A lower bound worked in full for 1,1-dichloroethylene (C₂H₂Cl₂) with C2–Cl1 at 3.4 Å, (4e, 4o)

The model geometry is planar C2v, with these bond lengths in Å: C1–C2 1.32; C2–Cl1, C2–Cl2 1.72; C1–H1, C1–H2 1.07. Angles: Cl1–C2–C1 123°, H1–C1–C2 121°. From there C2–Cl1 is set to 3.4 Å, the pieces moving rigidly. H is the Coulomb Hamiltonian of 4 electrons in the 4 natural orbitals of a ¹A′ CASSCF/6-31G solution, with 22 inner orbitals (18 a′, 4 a″) kept full.

Orbitals (Cs labels; main atomic weights):
1 (a″): π(C1–C2); C1 2p 50%, C2 2p 49%
2 (a′): σ(C2–Cl1); Cl1 3p 54%, C2 2p 32%
3 (a′): σ*(C2–Cl1); Cl1 3p 46%, C2 2p 35%
4 (a″): π*(C1–C2); C1 2p 50%, C2 2p 48%

With E_pq = Σ_σ a†_pσ a_qσ, and leaving out the constant energy of the nuclei and inner orbitals, H = Σ h_pq E_pq + ½ Σ (pq|rs)(E_pq E_rs − δ_qr E_ps). The integrals below, rounded to whole millihartrees (mEh), define this finite model, whose lower bounds say nothing about the continuum. Those not related to them by permutation symmetry are zero.
h₁₁ = −1404, h₂₂ = −1247, h₃₃ = −1226, h₄₄ = −1129, h₁₄ = −121, h₂₃ = 207
(11|11) = 461, (22|22) = 368, (33|33) = 380, (44|44) = 486, (11|22) = 262, (11|33) = 278, (11|44) = 465, (22|33) = 372, (22|44) = 272, (33|44) = 291
(12|12) = 10, (13|13) = 11, (14|14) = 144, (23|23) = 192, (24|24) = 14, (34|34) = 16
(11|14) = 4, (11|23) = −129, (12|13) = −11, (12|24) = 11, (12|34) = −12, (13|24) = −11, (13|34) = 12, (14|22) = 63, (14|23) = −49, (14|33) = 70, (14|44) = 9, (22|23) = −3, (23|33) = −19, (23|44) = −139, (24|34) = −15

Enclose its lowest singlet energy E by a trial state and a certificate short enough to check.

Energy bounds are rounded outwards (lower ones down, upper ones up), and floors on eigenvalues and the certificate's constant are rounded down. Gaps come from the printed energies.

The determinant Φ with occupations |2200⟩ has E₀ = 2h₁₁ + 2h₂₂ + (11|11) + (22|22) + 4(11|22) − 2(12|12) = −3445. These orthogonal functions have its spin:
E₃₂²Φ/2, with coupling to Φ (23|23) = 192, lies −2h₂₂ + 2h₃₃ − (22|22) + (33|33) − 4(11|22) + 4(11|33) + 2(12|12) − 2(13|13) = 116 above it
E₄₁²Φ/2, with coupling to Φ (14|14) = 144, lies −2h₁₁ + 2h₄₄ − (11|11) + (44|44) − 4(11|22) + 4(22|44) + 2(12|12) − 2(24|24) = 607 above it
E₃₁²E₄₂²Φ/4, with coupling to Φ 0
On Φ and these, H − E₀ has the lower triangle [0; 192, 116; 144, 0, 607; 0, 144, 192, 733]. The coefficients 1, −0.74, −0.22, 0.17 give E ≤ −3445 − 284.0279/1.6249 ≤ −3619.79. Full CI, which is numerically exact, gives E ≤ −3624.604, so the correlation energy E₀ − E is 179.604 mEh.

On 4 electrons, H is a sum over pairs of K = (h + h′)/3 + v, where h and h′ act on the pair's two electrons and v is their repulsion. A singlet has on average 3 singlet and 3 triplet pairs. Each costs at least K's lowest eigenvalue for its spin (the D condition). The normalized pair 11 has 2×(−1404)/3 + 461 = −475.0, and 12 has (−1404 − 1247)/3 + 262 ± 10. Here are K's blocks, as rounded lower triangles, each with a floor on its eigenvalues that was proved by exact elimination.
Singlet 11, 14, 22, 23, 33, 44: [−475.0; −51.4, −235.3; 10.0, 15.6, −463.3; −15.6, −23.0, 93.3, −260.3; 11.0, 17.0, 192.0, 70.7, −437.3; 144.0, −44.3, 14.0, −21.2, 16.0, −266.7] ≥ −644.0
Singlet 12, 13, 24, 34: [−611.7; −71.0, −587.7; 33.7, −61.0, −506.0; −60.0, 41.7, −85.0, −478.0] ≥ −677.1
Triplet 12, 13, 24, 34: [−631.7; −49.0, −609.7; −11.7, 37.0, −534.0; 38.0, −17.7, −55.0, −510.0] ≥ −676.3
Triplet 14, 23: [−523.3; −1.0, −644.3] ≥ −644.4
So E ≥ −3×677.1 − 3×676.3 = −4060.2, a gap of 243% of the correlation energy.

Holes give the Q condition. The full shell has the Fock elements F₁₁ = −1404 + 461 + 2×262 − 10 + 2×278 − 11 + 2×465 − 144 = 902, F₂₂ = −1247 + 368 + 2×262 − 10 + 2×372 − 192 + 2×272 − 14 = 717, F₃₃ = −1226 + 380 + 2×278 − 11 + 2×372 − 192 + 2×291 − 16 = 817, F₄₄ = −1129 + 486 + 2×465 − 144 + 2×272 − 14 + 2×291 − 16 = 1239, F₁₄ = 135 and F₂₃ = −325, and the energy tr(h + F) = −1331. Its 4 holes have −F for h and the same repulsion, and form 3 singlet and 3 triplet pairs.
Singlet 11, 14, 22, 23, 33, 44: [−140.3; −58.0, −104.7; 10.0, 15.6, −110.0; −15.6, −23.0, 149.0, 52.7; 11.0, 17.0, 192.0, 126.3, −164.7; 144.0, −50.9, 14.0, −21.2, 16.0, −340.0] ≥ −417.9
Singlet 12, 13, 24, 34: [−267.7; −31.7, −284.0; 29.0, −61.0, −366.0; −60.0, 37.0, −45.7, −378.3] ≥ −425.1
Triplet 12, 13, 24, 34: [−287.7; −9.7, −306.0; −7.0, 37.0, −394.0; 38.0, −13.0, −15.7, −410.3] ≥ −426.9
Triplet 14, 23: [−392.7; −1.0, −331.3] ≥ −392.8
So E ≥ −1331 − 3×425.1 − 3×426.9 = −3887.0, a gap of 146%.

Subtracting squares first does better. Let γ_pq = ⟨E_pq⟩ and Γ_pq,rs = Σ_στ ⟨a†_pσ a†_qτ a_sτ a_rσ⟩ = Γ_qp,sr = Γ_rs,pq in a real state, so that ⟨H⟩ = Σ h_pq γ_pq + ½ Σ (pr|qs) Γ_pq,rs. ‖B‖² is ⟨B†B⟩ summed over any spin components, and P†_pq = a†_p↑a†_q↓ + a†_q↑a†_p↓ (one term if p = q).
s₁ = ‖P†₂₂ + 0.92P†₂₃ + 0.67P†₃₃‖² = 3.1417 − 1.8464γ₂₂ − 1.2953γ₃₃ − 3.0728γ₂₃ + 0.5Γ₂₂,₂₂ + 0.8464Γ₂₃,₂₃ + 0.8464Γ₂₃,₃₂ + 0.22445Γ₃₃,₃₃ + 1.84Γ₂₂,₂₃ + 0.67Γ₂₂,₃₃ + 1.2328Γ₂₃,₃₃
s₂ = ‖P†₁₁ − 0.43P†₁₄ + 0.21P†₄₄‖² = 1.4139 − 1.1849γ₁₁ − 0.229γ₄₄ + 1.0406γ₁₄ + 0.5Γ₁₁,₁₁ + 0.1849Γ₁₄,₁₄ + 0.1849Γ₁₄,₄₁ + 0.02205Γ₄₄,₄₄ − 0.86Γ₁₁,₁₄ + 0.21Γ₁₁,₄₄ − 0.1806Γ₁₄,₄₄
s₃ = ‖E₁₄ + 0.24E₄₁ − 0.22E₃₂ − 0.21E₂₃‖² = 0.0576γ₁₁ + 0.0484γ₂₂ + 0.0441γ₃₃ + γ₄₄ + 1.0576Γ₁₄,₄₁ + 0.0925Γ₂₃,₃₂ + 0.48Γ₁₁,₄₄ − 0.5408Γ₁₂,₄₃ − 0.5256Γ₁₃,₄₂ + 0.0924Γ₂₂,₃₃
s₄ = ‖P†₂₃ − 0.6P†₂₂ − 0.48P†₃₃‖² = 2.5904 − 1.36γ₂₂ − 1.2304γ₃₃ + 2.16γ₂₃ + 0.18Γ₂₂,₂₂ + Γ₂₃,₂₃ + Γ₂₃,₃₂ + 0.1152Γ₃₃,₃₃ − 1.2Γ₂₂,₂₃ + 0.288Γ₂₂,₃₃ − 0.96Γ₂₃,₃₃
s₅ = ‖E₁₂ − 0.84E₁₃ + 0.5E₄₂ − 0.26E₄₃‖² = 1.25γ₂₂ + 0.7732γ₃₃ − 1.94γ₂₃ + Γ₁₂,₂₁ + 0.7056Γ₁₃,₃₁ + 0.25Γ₂₄,₄₂ + 0.0676Γ₃₄,₄₃ + Γ₁₂,₂₄ − 1.68Γ₁₂,₃₁ − 0.84Γ₁₂,₃₄ − 0.52Γ₁₃,₂₄ + 0.4368Γ₁₃,₃₄ − 0.26Γ₂₄,₄₃
s₆ = ‖E₁₃ + 0.73E₁₂ − 0.23E₄₃ + 0.09E₄₂‖² = 0.541γ₂₂ + 1.0529γ₃₃ + 1.4186γ₂₃ + 0.5329Γ₁₂,₂₁ + Γ₁₃,₃₁ + 0.0081Γ₂₄,₄₂ + 0.0529Γ₃₄,₄₃ + 0.1314Γ₁₂,₂₄ + 1.46Γ₁₂,₃₁ + 0.18Γ₁₂,₃₄ − 0.3358Γ₁₃,₂₄ − 0.46Γ₁₃,₃₄ − 0.0414Γ₂₄,₄₃

In ⟨H⟩ − 114.5s₁ − 107.3s₂ − 154.8s₃ − 14.3s₄ − 11s₅ − 2s₆, these coefficients change:
constant: −3.1417×114.5 − 1.4139×107.3 − 2.5904×14.3 ≥ −548.48
γ₁₁: −1404 + 1.1849×107.3 − 0.0576×154.8 ≈ −1285.78
γ₂₂: −1247 + 1.8464×114.5 − 0.0484×154.8 + 1.36×14.3 − 1.25×11 − 0.541×2 ≈ −1038.46
γ₃₃: −1226 + 1.2953×114.5 − 0.0441×154.8 + 1.2304×14.3 − 0.7732×11 − 1.0529×2 ≈ −1077.53
γ₄₄: −1129 + 0.229×107.3 − 154.8 ≈ −1259.23
γ₁₄: −242 − 1.0406×107.3 ≈ −353.66
γ₂₃: 414 + 3.0728×114.5 − 2.16×14.3 + 1.94×11 − 1.4186×2 ≈ 753.45
Γ₁₁,₁₁: 230.5 − 0.5×107.3 = 176.85
Γ₁₂,₂₁: 10 − 11 − 0.5329×2 ≈ −2.07
Γ₁₃,₃₁: 11 − 0.7056×11 − 2 ≈ 1.24
Γ₁₄,₁₄: 465 − 0.1849×107.3 ≈ 445.16
Γ₁₄,₄₁: 144 − 0.1849×107.3 − 1.0576×154.8 ≈ −39.56
Γ₂₂,₂₂: 184 − 0.5×114.5 − 0.18×14.3 ≈ 124.18
Γ₂₃,₂₃: 372 − 0.8464×114.5 − 14.3 ≈ 260.79
Γ₂₃,₃₂: 192 − 0.8464×114.5 − 0.0925×154.8 − 14.3 ≈ 66.47
Γ₂₄,₄₂: 14 − 0.25×11 − 0.0081×2 ≈ 11.23
Γ₃₃,₃₃: 190 − 0.22445×114.5 − 0.1152×14.3 ≈ 162.65
Γ₃₄,₄₃: 16 − 0.0676×11 − 0.0529×2 ≈ 15.15
Γ₄₄,₄₄: 243 − 0.02205×107.3 ≈ 240.63
Γ₁₁,₁₄: 8 + 0.86×107.3 ≈ 100.28
Γ₁₁,₄₄: 144 − 0.21×107.3 − 0.48×154.8 ≈ 47.16
Γ₁₂,₂₄: 22 − 11 − 0.1314×2 ≈ 10.74
Γ₁₂,₃₁: −22 + 1.68×11 − 1.46×2 = −6.44
Γ₁₂,₃₄: −22 + 0.84×11 − 0.18×2 = −13.12
Γ₁₂,₄₃: −98 + 0.5408×154.8 ≈ −14.28
Γ₁₃,₂₄: −24 + 0.52×11 + 0.3358×2 ≈ −17.61
Γ₁₃,₃₄: 24 − 0.4368×11 + 0.46×2 ≈ 20.12
Γ₁₃,₄₂: −98 + 0.5256×154.8 ≈ −16.64
Γ₁₄,₄₄: 18 + 0.1806×107.3 ≈ 37.38
Γ₂₂,₂₃: −6 − 1.84×114.5 + 1.2×14.3 = −199.52
Γ₂₂,₃₃: 192 − 0.67×114.5 − 0.0924×154.8 − 0.288×14.3 ≈ 96.86
Γ₂₃,₃₃: −38 − 1.2328×114.5 + 0.96×14.3 ≈ −165.43
Γ₂₄,₄₃: −30 + 0.26×11 + 0.0414×2 ≈ −27.06
Sharing each, unrounded, among its equal moments gives new integrals, and a new K.
Singlet 11, 14, 22, 23, 33, 44: [−503.48; −12.45, −442.73; 10.00, 15.56, −443.96; −15.56, −23.00, 36.51, −378.08; 11.00, 16.97, 96.86, 60.61, −393.05; 47.16, −56.93, 14.00, −21.21, 16.00, −358.22] ≥ −519.29
Singlet 12, 13, 24, 34: [−514.81; −6.64, −508.53; 9.43, −17.12, −482.66; −13.70, 21.11, −26.95, −472.77] ≥ −519.28
Triplet 12, 13, 24, 34: [−510.68; −0.20, −511.01; 1.31, −0.49, −505.13; 0.58, −1.00, 0.10, −503.07] ≥ −511.18
Triplet 14, 23: [−363.62; −1.00, −511.01] ≥ −511.02
So E ≥ −548.48 − 3×519.29 − 3×511.18 = −3639.89, a gap of 8.5%, and with the short trial state −3639.89 ≤ E ≤ −3619.79.

What each square buys, with the weights optimized afresh each time:
square | E ≥ with those up to it | E ≥ with all but it
s₁ | −3811.2 | −3960
s₂ | −3741.2 | −3765.2
s₃ | −3674.7 | −3738.8
s₄ | −3662.1 | −3663.5
s₅ | −3641.0 | −3662.1
s₆ | −3639.8 | −3641.0

A semidefinite program over all squares of aa, a†a† and a†a (DQG) certifies −3627.64 (a gap of 1.7%, in 0.02 s). Adding T1 and T2′, the sums of two squares of cubic operators whose three-electron terms cancel, gives −3624.619 (a gap of 0.0084%, in 0.05 s).